Bounds without integrals for a well between two plateaus

(a) A particle on the line has H = −d²/dx² + V with V = 12 tanh⁴x − (1/2) tanh²x − (1/4) tanh x (ħ²/2m = 1). E₀ is its lowest energy. Enclose E₀ between the extremes of local energies.
(b) As in (a), with V = 12 tanh⁴x − 2 tanh²x − (1/4) tanh x.
(c) As in (a), with V = 12 tanh⁴x − 4 tanh²x − (1/4) tanh x.

Bounds are rounded outwards (lower ones down, upper ones up). Gaps and percentages come from the rounded numbers as printed.

(a) Put t = tanh x ∈ (−1, 1), so that t′ = 1 − t² and V = 12t⁴ − t²/2 − t/4, which tends to 47/4 on the left and 45/4 on the right.

The positive function φ = exp(−∫W dx) has the local energy U = Hφ/φ = V + W′ − W². Barta's inequality gives E₀ ≥ inf U. If φ has finite energy, its energy is an average of U, so E₀ ≤ sup U too.

With W = bt³ + at, U = −b²t⁶ + (−2ab − 3b + 12)t⁴ + (−a² − a + 3b − 1/2)t² − t/4 + a, and inf U is largest near a = 1.63 and b = 1.49. For W = 3t³/2 + 8t/5,
  W′ = −9t⁴/2 + 29t²/10 + 8/5 and W² = 9t⁶/4 + 24t⁴/5 + 64t²/25
  U = −9t⁶/4 + 27t⁴/10 − 4t²/25 − t/4 + 8/5
  U − 38/25 = −9t⁶/4 + 27t⁴/10 − 4t²/25 − t/4 + 2/25 = (t − 1/3)²[(1 − t)[(t + 1)[(9/4)(t + 1/3)² + 1/20] + 1/30] + 241/900] + (107/8100 − 11t/900) ≥ 0
so E₀ ≥ 38/25 = 1.52.

The same form can make sup U small instead. For W = 25t³/16 + 7t/4,
  W′ = −75t⁴/16 + 47t²/16 + 7/4 and W² = 625t⁶/256 + 175t⁴/32 + 49t²/16
  U = −625t⁶/256 + 59t⁴/32 − 5t²/8 − t/4 + 7/4
  29/16 − U = 625t⁶/256 − 59t⁴/32 + 5t²/8 + t/4 + 1/16 = (1/4)(t + 1/2)² + (625/256)t²(t² − 3/8)² + (13/1024)t²(t + 1)(1 − t) + 311t²/16384 ≥ 0
so E₀ ≤ 29/16 < 1.813. Here W runs from −53/16 to 53/16, so φ decays at both ends.

So 1.520 ≤ E₀ ≤ 1.813, a gap of 17% of the zero-point energy (1.73). Numerically (uncertified) E₀ ≈ 1.6790. On the same scale the lower bound misses it by 9.2%, and the upper by 7.7%.

(b) Put t = tanh x ∈ (−1, 1), so that t′ = 1 − t² and V = 12t⁴ − 2t² − t/4, which tends to 41/4 on the left and 39/4 on the right.

With W = bt³ + at, U = −b²t⁶ + (−2ab − 3b + 12)t⁴ + (−a² − a + 3b − 2)t² − t/4 + a, and inf U is largest near a = 1.35 and b = 1.56. For W = 3t³/2 + 11t/8,
  W′ = −9t⁴/2 + 25t²/8 + 11/8 and W² = 9t⁶/4 + 33t⁴/8 + 121t²/64
  U = −9t⁶/4 + 27t⁴/8 − 49t²/64 − t/4 + 11/8
  U − 6/5 = −9t⁶/4 + 27t⁴/8 − 49t²/64 − t/4 + 7/40 = (9/4)(t − 1/2)²(t + 1)(1 − t)(t + 1/2)² + (1/2)(t − 1/4)² + 1/320 ≥ 0
so E₀ ≥ 6/5 = 1.2.

The same form can make sup U small instead. For W = 5t³/3 + 3t/2,
  W′ = −5t⁴ + 7t²/2 + 3/2 and W² = 25t⁶/9 + 5t⁴ + 9t²/4
  U = −25t⁶/9 + 2t⁴ − 3t²/4 − t/4 + 3/2
  381/250 − U = 25t⁶/9 − 2t⁴ + 3t²/4 + t/4 + 3/125 = (t + 1/5)²[(25/9)(t² − t/5 − 3/8)² + (11/36)(t + 53/110)² + 247/4800] + (169/8800)(t + 83/195)² ≥ 0
so E₀ ≤ 381/250 = 1.524. Here W runs from −19/6 to 19/6, so φ decays at both ends.

With W = kt³ + bt + a, U = −k²t⁶ + (−2bk − 3k + 12)t⁴ − 2akt³ + (−b² − b + 3k − 2)t² − (2ab + 1/4)t + b − a², and inf U is largest near a = −0.0750, b = 1.41 and k = 1.50. For W = 3t³/2 + 17t/12 − 1/15,
  W′ = −9t⁴/2 + 37t²/12 + 17/12 and W² = 9t⁶/4 + 17t⁴/4 − t³/5 + 289t²/144 − 17t/90 + 1/225
  U = −9t⁶/4 + 13t⁴/4 + t³/5 − 133t²/144 − 11t/180 + 1271/900
  U − 33/25 = (t − 2/5)²[(t + 1)[(t + 9/20)²(391/160 − 9t/4) + (1/32)(t − 19/50)² + 1481/320000] + 79/18000] + (34/3125 − 32t/3125) ≥ 0
so E₀ ≥ 33/25 = 1.32.

So 1.320 ≤ E₀ ≤ 1.524, a gap of 13% of the zero-point energy (1.56). Numerically (uncertified) E₀ ≈ 1.3970. On the same scale the lower bounds 1.200 and 1.320 miss it by 13% and 4.9%, and the upper by 8.1%.

(c) Put t = tanh x ∈ (−1, 1), so that t′ = 1 − t² and V = 12t⁴ − 4t² − t/4, which tends to 33/4 on the left and 31/4 on the right.

With W = bt³ + at, U = −b²t⁶ + (−2ab − 3b + 12)t⁴ + (−a² − a + 3b − 4)t² − t/4 + a, and inf U is largest near a = 0.948 and b = 1.69. For W = 8t³/5 + t,
  W′ = −24t⁴/5 + 19t²/5 + 1 and W² = 64t⁶/25 + 16t⁴/5 + t²
  U = −64t⁶/25 + 4t⁴ − 6t²/5 − t/4 + 1
  U − 39/50 = −64t⁶/25 + 4t⁴ − 6t²/5 − t/4 + 11/50 = (t − 1/2)²[(t + 1/2)²[(64/25)(t + 1)(1 − t) + 4/25] + 3/40] + (49/200)(t − 5/14)² ≥ 0
so E₀ ≥ 39/50 = 0.78.

The same form can make sup U small instead. For W = 7t³/4 + 13t/12,
  W′ = −21t⁴/4 + 25t²/6 + 13/12 and W² = 49t⁶/16 + 91t⁴/24 + 169t²/144
  U = −49t⁶/16 + 71t⁴/24 − 145t²/144 − t/4 + 13/12
  1633/1458 − U = (t + 2/3)²[(t + 1/12)²[(49/16)(t − 3/4)² + 169/1152] + (9t/256 + 285/4096)] + t²/216 ≥ 0
so E₀ ≤ 1633/1458 < 1.13. Here W runs from −17/6 to 17/6, so φ decays at both ends.

So 0.78 ≤ E₀ ≤ 1.13, a gap of 25% of the zero-point energy (1.42). Numerically (uncertified) E₀ ≈ 0.981. On the same scale the lower bound misses it by 14%, and the upper by 10%.